The mixture A₄B₃C₂ in a two-dimensional trap, with Gaussian forces

Four bosons A of mass 4, three bosons B of mass 1 and two bosons C of mass 4 move in ℝ², each with p²/2m + ½mx² (ħ = ω = 1). A pair at distance r has V = 0 for AA, V = −2 exp(−r²) for AB, V = 0.5 exp(−r²) for AC, V = 0.5 exp(−r²) for BB, V = −exp(−r²) for BC and V = −0.5 exp(−r²) for CC. E is the ground-state energy.

Bounds, including those on the pairs' levels, are rounded outwards (lower ones down, upper ones up). The gap and percentages come from the printed numbers.

The total mass is 16 + 3 + 8 = 27. Post's identity makes H − 1 a sum of pair terms ½wp² + ½kr² + V, with k = mm′/27 and w = (m + m′)²/(27mm′). Bazley's projection certifies their levels.
pair | number | k | w | √(wk) | first order | level ≥
AA | 6 | 16/27 | 4/27 | 0.296296 | 0.2963 + 0 | 0.2962
AB | 12 | 4/27 | 25/108 | 0.1852 | 0.1852 − 0.8889 | −1.1335
AC | 8 | 16/27 | 4/27 | 0.2963 | 0.2963 + 0.3333 | 0.6032
BB | 3 | 1/27 | 4/27 | 0.07407 | 0.0741 + 0.1667 | 0.1593
BC | 6 | 4/27 | 25/108 | 0.1852 | 0.1852 − 0.4444 | −0.4025
CC | 1 | 16/27 | 4/27 | 0.2963 | 0.2963 − 0.3333 | −0.0557
So E ≥ 1 + 6 × 0.2962 − 12 × 1.1335 + 8 × 0.6032 + 3 × 0.1593 − 6 × 0.4025 − 0.0557 = −7.9920.

The internal kinetic energy of A₄, B₃ and C₂ can be reshared, since any normalized mix of pᵢ − P/N, pⱼ − P′/N′ and two species' relative momentum is conjugate to r, with P and P′ their total momenta. A share s from N bosons of total mass M gives like pairs w = 4s/M, and n unlike pairs √w = Σ√(s(N − 1)²/Mn) + √((M + M′)²/27MM′n). A gives 0.269 (was 16/27) to AA, 0.688 (was 1/9) to AB and 0.043 (was 8/27) to AC; B gives 0.785 (was 16/27) to AB, 0.014 (was 1/9) to BB and 0.201 (was 8/27) to BC; C gives 0.124 (was 16/27) to AC, 0.514 (was 1/9) to BC and 0.362 (was 8/27) to CC (1.1 s to optimize).
pair | w, rounded down | √(wk) | first order | level ≥
AA | 0.269 × 1/4 ≥ 0.067250 | 0.1996 | 0.1996 + 0 | 0.1996
AB | [√(0.688 × 3/64) + √(0.785 × 1/9) + √(361/15552)]² ≥ 0.39347 | 0.2414 | 0.2414 − 0.7605 | −0.9156
AC | [√(0.043 × 9/128) + √(0.124 × 1/64) + √(1/48)]² ≥ 0.059214 | 0.1873 | 0.1873 + 0.3799 | 0.5356
BB | 0.014 × 4/3 ≥ 0.018666 | 0.02629 | 0.0263 + 0.2924 | 0.1112
BC | [√(0.201 × 2/9) + √(0.514 × 1/48) + √(121/3888)]² ≥ 0.24131 | 0.1891 | 0.1891 − 0.4393 | −0.3922
CC | 0.362 × 1/2 ≥ 0.18100 | 0.3275 | 0.3275 − 0.3220 | −0.0130
Now E ≥ 1 + 6 × 0.1996 − 12 × 0.9156 + 8 × 0.5356 + 3 × 0.1112 − 6 × 0.3922 − 0.0130 = −6.5374.

From above take exp(−½Σar²), with a = 0.79 for AA, 0.57 for AB, 0.48 for AC, 0.01 for BB, 0.34 for BC and 0.87 for CC. A pair has ⟨r²⟩ = R and ⟨exp(−r²)⟩ = (1 + R)^(−1), where R is its resistance in a network of conductances a. Modes within A have stiffness 4 × 0.79 + 3 × 0.57 + 2 × 0.48 = 5.83, within B have stiffness 4 × 0.57 + 3 × 0.01 + 2 × 0.34 = 2.99 and within C have stiffness 4 × 0.48 + 3 × 0.34 + 2 × 0.87 = 4.68. Energies are rounded up.
pair | R | (1/2)a(1/m + 1/m′) | (1/2)kR | ⟨V⟩ | all such pairs
AA | 2/5.83 ≈ 0.3431 | 0.1975 | 0.1017 | 0 | 1.7952
AB | (3/4)/5.83 + (2/3)/2.99 + 1/8.172 ≈ 0.4740 | 0.3563 | 0.0352 | −1.3568 | −11.5836
AC | (3/4)/5.83 + (1/2)/4.68 + 1/5.411 ≈ 0.4203 | 0.1200 | 0.1246 | 0.3521 | 4.7736
BB | 2/2.99 ≈ 0.6689 | 0.0100 | 0.0124 | 0.2996 | 0.9660
BC | (2/3)/2.99 + (1/2)/4.68 + 1/4.4993 ≈ 0.55206 | 0.2125 | 0.0409 | −0.6443 | −2.3454
CC | 2/4.68 ≈ 0.4274 | 0.2175 | 0.1267 | −0.3502 | −0.0060
With the centre of mass, E ≤ −5.4002.

So −6.5374 ≤ E ≤ −5.4002. The gap 1.1372 is 4.7% of the trial state's Σ|⟨V⟩| = 24.2, and resharing closed 56% of Post's. Gaussians of the unrounded widths overshoot the reshared levels by totals of 0.0007 for AA, 0.1089 for AB, 0.0924 for AC, 0.6442 for BB, 0.0441 for BC and 0.0013 for CC, leaving 0.2456 for the trial state's extra kinetic energy and rounding. Attraction wins, as E is below the free 9. Without the trap this state has internal energy −8.838 or less, so some of the atoms bind by themselves.

Changing only AB gives:
V for AB | A's share to AB | Post | reshared | upper
2 exp(−r²) | 0.152 | 11.988 | 12.474 | 17.105
−exp(−r²) | 0.494 | 0.780 | 1.462 | 2.340
−4 exp(−r²) | 0.839 | −27.298 | −24.225 | −22.732